Limits on short-range order in an alloy on the sodalite net

The infinite sodalite net has sites (2,1,0), (1,2,0), (2,0,1), (0,2,1), (1,0,2), (0,1,2), repeated with periods (2,2,2), (2,−2,2) and (−2,2,2), with metric R² = x² + y² + z². A fraction θ of the sites hold solute atoms (n = 1), and the rest host atoms (n = 0). Each symmetry class of pairs has a mean P = ⟨nᵢnⱼ⟩ and a Warren–Cowley parameter α = (P − θ²)/(θ − θ²).

class | R² | example | pairs per site
1 | 2 | (2,1,0) to (1,2,0) | 2
2 | 4 | (2,−1,0) to (2,1,0) | 1
3 | 6 | (1,2,0) to (2,0,1) | 4

Bound α₃ from both sides, over all arrangements with (θ, α₁, α₂) = (1/5, 0.75, 0.8), (1/2, 0.3, 0.75), (1/3, −0.5, 0.6), (1/6, 0.25, −0.2) or (1/5, −0.25, −0.25).

An inequality that holds in every state of a small cluster can be averaged over all the cluster's symmetry images. That makes it a linear constraint on the moments (θ, P₁, P₂, P₃) in any configuration, periodic or not. Below, a, b, c, … are the values on a cluster's sites, in order, and brackets give the classes of their pairs. Coexisting domains of periodic structures attain any weighted mean of their moments.

For (1/5, 0.75, 0.8), P = (1 + 4α)/25.
Trivially P₁ ≥ 0, so α₁ ≥ −1/4. Let I be solute atoms only at (0,2,−3), (0,−1,−2), (0,5,−2), (3,−2,0), (−2,−1,0), (2,1,0), (−1,2,0), (0,−2,1), (2,4,1), (0,1,2), (−1,4,2), (2,3,4), (0,1,6), with periods (4,0,−4), (6,2,6), (2,−6,6) (66-site cell, space group C2), with moments (13/66, 0, 0, 1/132). Let II be solute atoms only at (1,2,0), (3,2,0), (2,0,1), (0,1,2), (0,3,2), (2,0,3), with periods (4,0,0), (0,4,0), (0,0,4) (12-site cell, space group Pm-3n), with moments (1/2, 0, 1/2, 1/2). The mixture (99/100) I + (1/100) II attains it.
On the pair a (2,1,0), b (1,2,0) [in class 1], L₁ = ⟨b(1−a)⟩ = θ − P₁ ≥ 0.
P₁ = θ − L₁ ≤ 1/5, so α₁ ≤ 1. Let III be the pure host, with moments (0, 0, 0, 0). Let IV be the pure solute, with moments (1, 1, 1, 1). The mixture (4/5) III + (1/5) IV attains it.

Now fix α₁ = 0.75, so that P₁ = 4/25.
On the right triangle a (2,−1,0), b (2,1,0), c (2,0,1) [ac, bc in class 1; ab in 2], the integer N = a+b−c has ⟨N⟩ = θ and ⟨N²⟩ = 3θ − 4P₁ + 2P₂, so N(N−1) ≥ 0 gives L₂ = θ − 2P₁ + P₂ ≥ 0.
P₂ = 2P₁ + L₂ − θ ≥ 3/25, so α₂ ≥ 1/2. Let V be solute atoms only at (2,1,0), (2,0,1), (1,0,2), with periods (2,2,2), (2,−2,2), (−2,2,2) (6-site cell, space group R32), with moments (1/2, 1/4, 0, 1/4). The mixture (18/25) III + (4/25) V + (3/25) IV attains it.
On (2,−1,0), (2,1,0) [in class 2], L₃ = ⟨b(1−a)⟩ = θ − P₂ ≥ 0.
P₂ = θ − L₃ ≤ 1/5, so α₂ ≤ 1. The mixture (19/25) III + (2/25) II + (4/25) IV attains it.

Now fix α₂ = 0.8, so that P₁ = 4/25 and P₂ = 21/125.
On (2,1,0), (1,2,0), (2,0,1) [ab, ac in 1; bc in 3], (b+c−a)(b+c−a−1) ≥ 0 gives L₄ = θ − 2P₁ + P₃ ≥ 0.
P₃ = 2P₁ + L₄ − θ ≥ 3/25, so α₃ ≥ 1/2. Let VI be solute atoms only at (0,−2,−1), (−1,−2,0), (1,−2,0), (0,−2,1), (0,2,1), (0,1,2), (0,3,2), (0,2,3), with periods (4,0,−4), (0,4,−4), (4,4,4) (36-site cell, space group C2/c), with moments (2/9, 1/9, 1/9, 0). Let VII be solute atoms only at (2,0,1), (1,0,2), (3,0,2), (0,1,2), (0,3,2), (2,0,3), with periods (4,0,0), (0,4,0), (0,0,4) (12-site cell, space group P4₂/mmc), with moments (1/2, 1/3, 1/2, 1/6). The mixture (69/125) III + (36/125) VI + (6/125) VII + (14/125) IV attains it.
On (2,−1,0), (2,1,0), (1,0,2) [ab in 2; ac, bc in 3], (a+b−c)(a+b−c−1) ≥ 0 gives L₅ = θ + P₂ − 2P₃ ≥ 0.
P₃ = (θ + P₂ − L₅)/2 ≤ 23/125, so α₃ ≤ 9/10. The mixture (93/125) III + (6/125) II + (8/125) V + (18/125) IV attains it. These bounds on α₃ span 32% of a lone pair's range, −1/4 to 1. They rule out α₃ = 0.

For (1/2, 0.3, 0.75), P = (1 + α)/4, so P₁ = 13/40 and P₂ = 7/16.
On (1,2,0), (2,0,1), (0,1,2) [all pairs in class 3], (a+b+c−1)(a+b+c−2) ≥ 0 gives L₆ = 1 − 3θ + 3P₃ ≥ 0.
P₃ = (3θ + L₆ − 1)/3 ≥ 1/6, so α₃ ≥ −1/3. Let VIII be solute atoms only where z ≡ 1 mod 2 (6-site cell, space group I4/mmm), with moments (1/3, 0, 1/3, 0). Let IX be solute atoms only at (1,0,−2), (0,1,−2), (0,3,−2), (0,2,1), (3,0,2), (0,1,2), (0,3,2), (0,2,3), with periods (0,4,0), (4,0,4), (4,0,−4) (24-site cell, space group P4₂/mnm), with moments (1/3, 1/6, 1/4, 0). Let X be host atoms only at (1,0,−2), (3,0,−2), (0,1,−2), (2,0,−1), (0,2,1), (3,0,2), (0,1,2), (0,3,2), (0,2,3), (2,0,5), with periods (4,0,0), (0,4,0), (0,0,8) (24-site cell, space group Ama2), with moments (7/12, 5/12, 5/12, 1/4). The mixture (1/20) VIII + (11/100) IX + (13/25) VII + (8/25) X attains it.
P₃ = (θ + P₂ − L₅)/2 ≤ 15/32, so α₃ ≤ 7/8. The mixture (47/160) III + (23/80) II + (1/8) V + (47/160) IV attains it. These bounds on α₃ span 60% of a lone pair's range, −1 to 1.

For (1/3, −0.5, 0.6), P = (1 + 2α)/9, so P₁ = 0 and P₂ = 11/45.
On the tetrahedron a (2,0,−1), b (2,1,0), c (1,2,0), d (2,0,1) [ab, bc, bd in 1; ad in 2; ac, cd in 3], N = a+b+c+d has ⟨N⟩ = 4θ and ⟨N²⟩ = 4θ + 6P₁ + 2P₂ + 4P₃, so (N−1)(N−2) ≥ 0 gives L₇ = 1 − 4θ + 3P₁ + P₂ + 2P₃ ≥ 0.
P₃ = (4θ + L₇ − 1 − 3P₁ − P₂)/2 ≥ 2/45, so α₃ ≥ −3/10. Let XI be solute atoms only where 3x + z ≡ 1, 7 mod 8 (12-site cell, space group Cmce), with moments (1/3, 0, 1/6, 1/12). The mixture (8/15) XI + (7/15) VIII attains it.
P₃ = (θ + P₂ − L₅)/2 ≤ 13/45, so α₃ ≤ 4/5. Let XII be solute atoms only at (2,1,0), (1,0,2), (0,2,3), with periods (4,0,0), (0,4,0), (0,0,4) (12-site cell, space group R32), with moments (1/4, 0, 0, 1/8). The mixture (7/45) III + (16/45) XII + (22/45) II attains it. These bounds on α₃ span 73% of a lone pair's range, −1/2 to 1.

For (1/6, 0.25, −0.2), P = (1 + 5α)/36, so P₁ = 1/16 and P₂ = 0.
On a (2,0,−1), b (2,1,0), c (1,2,0), d (3,2,0), e (2,0,1) [ab, bc, bd, be in 1; ae, cd in 2; ac, ad, ce, de in 3], N = a−b+c+d+e has ⟨N⟩ = 3θ and ⟨N²⟩ = 5θ − 8P₁ + 4P₂ + 8P₃, so N(N−1) ≥ 0 gives L₈ = θ − 4P₁ + 2P₂ + 4P₃ ≥ 0.
P₃ = (4P₁ + L₈ − θ − 2P₂)/4 ≥ 1/48, so α₃ ≥ −1/20. Let XIII be solute atoms only at (2,0,−1), (0,2,−1), (5,2,0), (2,5,0), (1,0,2), (0,1,2), with periods (2,2,2), (−2,6,−2), (−2,−2,6) (24-site cell, space group R3m), with moments (1/4, 1/16, 0, 0). Let XIV be solute atoms only where x + y + z ≡ 0 mod 3 (18-site cell, space group P-3m1), with moments (1/3, 1/6, 0, 1/12). The mixture (5/12) III + (1/3) XIII + (1/4) XIV attains it.
P₃ = (θ + P₂ − L₅)/2 ≤ 1/12, so α₃ ≤ 2/5. The mixture (7/12) III + (1/6) XII + (1/4) V attains it. These bounds on α₃ span 38% of a lone pair's range, −1/5 to 1.

For (1/5, −0.25, −0.25), P = (1 + 4α)/25, so P₁ = 0 and P₂ = 0.
Trivially P₃ ≥ 0, so α₃ ≥ −1/4. Let XV be solute atoms only at (0,2,−1), (2,1,0), (3,0,2), (0,1,2), with periods (2,2,2), (4,0,−4), (0,4,−4) (18-site cell, space group C2), with moments (2/9, 0, 0, 1/36). The mixture (22/25) I + (3/25) XV only reaches −3/16.
P₃ = (θ + P₂ − L₅)/2 ≤ 1/10, so α₃ ≤ 3/8. The mixture (1/5) III + (4/5) XII attains it. These bounds on α₃ span 50% of a lone pair's range, −1/4 to 1.

The searches whose results were kept took 0.4 s, with candidate clusters and inequalities already listed.